Two unequal rooms joined by one door

The hard box 0 < x < 8, 0 < y < 4 has a thin hard wall at x = 7, open for 0 < y < 2. Bound the lowest levels of the continuum −∇².

Bounds, including those on the lowest level's shift, are rounded outwards (lower ones down, upper ones up). Gaps, percentages and the shift come from the printed numbers.

Without the wall, the first levels are 5π²/64 = 0.7711 and π²/8 = 1.234. With the door shut, the first is 65π²/784 = 0.81827. At energy E, the mode sin qy with q = mπ/4 has κ = √(q² − E), and with unit value at the wall and zero at both ends, its slope drops there by D = κ(coth 7κ + coth κ).

Weinstein's method lowers the levels by relaxing ψ = 0 on the wall to the single condition ∫gψ dy = 0. Take g = 4 on (2, 2.25) and 1 on (2.25, 4), so that G = ∫g sin qy dy = [4 cos(2q) − 3 cos(9q/4) − cos(4q)]/q. At E = 0.806:

m | κ | D | G | G²/D ≤
1 | 0.434913i | −3.524 | 2.0184 | −1.156
2 | 1.289 | 2.790 | −1.419 | 0.722
3 | 2.178 | 4.413 | −0.283 | 0.019
4 | 3.0106 | 6.036 | 0.280 | 0.013
5 | 3.823 | 7.650 | 0.890 | 0.104
6 | 4.626 | 9.253 | −0.817 | 0.073
7 | 5.424 | 10.85 | −0.353 | 0.012
8 | 6.219 | 12.44 | 0.477 | 0.019
9 | 7.011 | 14.02 | 0.558 | 0.023
10 | 7.803 | 15.61 | −0.783 | 0.040

The later terms add at most 0.083, for a total of at most −0.048. A negative total means that the constraint removes the one level below E, so λ₁ ≥ 0.806. From above, let ψ solve −∇²ψ = Eψ in each room. Across the door it is piecewise linear, with 0 at the ends and 1 at 1 and 1 at 1.5. Its transform is F = [sin(q) + 2 sin(3q/2) − 2 sin(2q)]/q². At E = 0.81:

m | κ | D | F | F²D ≤
1 | 0.439488i | −5.799 | 0.8995 | −4.691
2 | 1.2874 | 2.7871 | 0.97844 | 2.669
3 | 2.1775 | 4.412 | 0.3498 | 0.540
4 | 3.0099 | 6.034 | −0.2026 | 0.248
5 | 3.8225 | 7.649 | −0.225 | 0.388
6 | 4.6256 | 9.252 | 0.019 | 0.004
7 | 5.424 | 10.85 | 0.104 | 0.118
9 | 7.011 | 14.02 | −0.063 | 0.056
10 | 7.802 | 15.60 | −0.007 | 0.001
11 | 8.592 | 17.18 | 0.047 | 0.038

The modes that the table skips have F = 0. The later terms add at most 0.060, for a total of at most −0.569. This has the sign of ∫|∇ψ|² − Eψ², so λ₁ ≤ 0.81. With several functions of each kind the sums become matrices, whose negative eigenvalues count the levels. The first row below starts afresh, with a constant g on each piece of wall and a single hat function in each door, and later rows subdivide these, most finely near the wall's tips.

functions g, ψ | λ₁ | λ₂ | λ₃ | λ₄ | λ₁'s gap/shift | time
1, 1 | 0.8023 to 0.8110 | 1.349 to 1.390 | 2.20 to 2.33 | 2.651 to 2.656 | 83% | 0.1 s
4, 3 | 0.8071 to 0.8084 | 1.372 to 1.379 | 2.278 to 2.295 | 2.653 to 2.656 | 12% | 0.1 s
7, 6 | 0.80762 to 0.80792 | 1.374 to 1.376 | 2.283 to 2.289 | 2.654 to 2.655 | 2.9% | 0.2 s
14, 13 | 0.807749 to 0.807777 | 1.375 to 1.376 | 2.285 to 2.286 | 2.654 to 2.655 | 0.27% | 0.2 s

The shift of λ₁ from the shut room is 0.01049 to 0.01053, and the table divides by the first. That is 22% of what removing the wall would give, with 50% of it open.